Moment hierarchy for the spin-1/2 anisotropic XY model on the face-centred cubic lattice, η = 0.5

Spins 1/2 with Pauli matrices X, Y, Z sit on the infinite face-centred cubic lattice. Its 3D cell has one site (A), and A(1,0,0) is A shifted by (1,0,0) cells. Each cell's six bonds are equivalent, with J = 1: A–A(1,0,0), A–A(0,1,0), A–A(0,0,1), A–A(1,−1,0), A–A(1,0,1), A–A(0,1,1).
H = Σ J (XᵢXⱼ + η YᵢYⱼ) counts each bond once, with η = 0.5. Bound the ground-state energy per site, e.

Bounds and proved ranges are rounded outwards (lower ends down, upper ends up). Gaps and percentages come from the printed numbers.

Let x be the mean of ⟨XX⟩ over the bonds and y that of ⟨YY⟩ over the bonds. Then e = 6x + 3y. Squares give a first bound. Products are symmetrized, so that anticommuting strings cancel, and a string outside H is bounded by ±1.
Call A site 0 and A(1,0,0), A(−1,0,0), A(0,1,0), A(0,−1,0), A(0,0,1), A(0,0,−1), A(1,−1,0), A(−1,1,0), A(1,0,1), A(−1,0,−1), A(0,1,1), A(0,−1,−1) sites 1 to 12, with T₁ = X₀X₁+X₀X₂+X₀X₃+X₀X₄+X₀X₅+X₀X₆+X₀X₇+X₀X₈+X₀X₉+X₀X₁₀+X₀X₁₁+X₀X₁₂ and T₂ = Y₀Y₁+Y₀Y₂+Y₀Y₃+Y₀Y₄+Y₀Y₅+Y₀Y₆+Y₀Y₇+Y₀Y₈+Y₀Y₉+Y₀Y₁₀+Y₀Y₁₁+Y₀Y₁₂. For V = 10.09 + T₁ + 0.54 T₂,
  0 ≤ V² = 101.8081 + 20.18 T₁ + 10.8972 T₂ + T₁² + 1.08 T₁T₂ + 0.2916 T₂².
On average T₁ = 12x, T₂ = 12y, T₁² ≤ 96 + 48x, T₁T₂ ≤ 12 and T₂² ≤ 96 + 48y, so 290.16 x + 144.7632 y ≥ −238.7617.
Multiplying by 0.02068 gives e ≥ −4.9376 + R, with the remainder R = −0.00051 x + 0.0063 y (rounded away from zero). Since x ≤ 1 and y ≥ −1, R ≥ −0.00681. So e ≥ −4.9445.

Any state bounds e from above. These repeat a unit along the given cell vectors, perhaps with commuting or disjoint gates on top, so that interval arithmetic can evaluate them on the infinite lattice.
optimized unit | repeated by | e ≤
two unentangled spins | (1,0,0) (1,−1,1) (0,1,1) | −2 + 10⁻⁶
two spins with 12 commuting gates exp(−iθSᶻSᶻ), one a bond, in local axes | (1,0,0) (1,−1,1) (0,1,1) | −2.0839
one 16-site cluster | (3,−1,1) (1,1,3) (0,2,0) | −2.0444
one 14-site cluster joined by three 4-site and one 2-site gate | (3,−1,1) (1,−2,1) (0,2,2) | −2.0653

The matrix ⟨P†Q⟩ over any list of operators is positive semidefinite in every state. A ground state averaged over symmetries keeps its energy, so entries can be equated under translations and 48 point operations, and many vanish or coincide by spin symmetries and time reversal. Optimizing over the remaining entries, or moments, is a semidefinite program, whose dual certificate is verified in interval arithmetic. The list is centred on A, with 1 included, and reach is the sum of an operator's sites' distances from the centre, in bonds. For example, with A, A(1,0,0), A(−1,0,0), A(0,1,0) as sites 0 to 3, the matrix's real part includes
P \ Q | X₀ | X₁ | X₂ | iZ₀Y₂ | iZ₀Y₃
X₀ | 1 | x | x | y | y
X₁ | x | 1 | ⟨X₁X₂⟩ | 0 | 0
X₂ | x | ⟨X₁X₂⟩ | 1 | −⟨Z₀Z₂⟩ | 0
iZ₀Y₂ | y | 0 | −⟨Z₀Z₂⟩ | 1 | ⟨Y₂Y₃⟩
iZ₀Y₃ | y | 0 | 0 | ⟨Y₂Y₃⟩ | 1

rung | operators added (how many) | moments | e ≥ | relative gap to −2.0839 | uncertified x, y | seconds
1 | X, Y, Z to reach 1 (39); H's own bond strings to reach 1 (24) | 12 | −2.5146 | 21% | −0.30, −0.24 | <0.1
2 | X, Y, Z to reach 3 (441); H's own bond strings to reach 3 (240) | 304 | −2.5146 | 21% | −0.30, −0.24 | 1
3 | other Pauli strings on bonds to reach 2 (252) | 497 | −2.1408 | 2.7% | −0.31, −0.10 | 3
4 | other Pauli strings on bonds to reach 3 (840) | 1071 | −2.1308 | 2.3% | −0.31, −0.09 | 12

Starting from rung 3's −2.1408, each group of operators is either dropped or extended by one shell:
operators | e ≥ if dropped | next reach (how many) | moments | e ≥ if extended
X, Y, Z | −2.4572 | not run | – | –
H's own bond strings | −2.1408 | not run | – | –
other Pauli strings on bonds | −2.5146 | 3 (840) | 1071 | −2.1308
Dropping other Pauli strings on bonds costs most, 0.3738 or 657% of that rung's gap.

Rung 4 raises the −4.9445 worked out above to −2.1308, with a separate certificate that isn't printed. So −2.1308 ≤ e ≤ −2.0839, which is 0.0839 to 0.1308 below the unentangled state's −2. Diagonalizing 15 sites with periods (2,1,1) (2,−2,1) (1,−2,−2) gives an uncertified −1.3610, which the upper bound rules out for the infinite lattice. Minimizing and maximizing a mean under rung 3 and e ≤ −2.0839 bounds it too.
symmetry-averaged mean | rung 4, uncertified | best trial state | proved range
x | −0.311 | −0.323 | −0.331 to −0.265
y | −0.087 | −0.050 | −0.164 to −0.033
XX on A–A(1,1,1) (2 steps) | 0.551 | not run | 0.239 to 0.986
XX on A–A(1,1,0) (2 steps) | 0.060 | not run | −0.329 to 0.330
XX on A–A(2,1,1) (3 steps) | −0.305 | not run | −0.330 to −0.221
XX on A–A(1,1,−1) (3 steps) | −0.173 | not run | −0.988 to 0.987

At other values of η, rung 3 and a state with commuting gates, its repeating unit and angles chosen afresh for each row, give these bounds, beside the rung's uncertified means:
η | e ≥ | e ≤ | relative gap | x | y | XX on A–A(1,1,1)
−0.1 | −2.0071 | −2.0045 | 0.13% | −0.33 | 0.03 | 0.56
0.1 | −2.0061 | −2.0040 | 0.10% | −0.33 | −0.02 | 0.56
0.3 | −2.0511 | −2.0332 | 0.88% | −0.33 | −0.06 | 0.54
0.7 | −2.2839 | −2.1507 | 6.2% | −0.28 | −0.14 | 0.46
0.9 | −2.4886 | −2.2299 | 12% | −0.24 | −0.20 | 0.39
1.3 | −3.0521 | −2.8299 | 7.9% | −0.16 | −0.27 | 0.24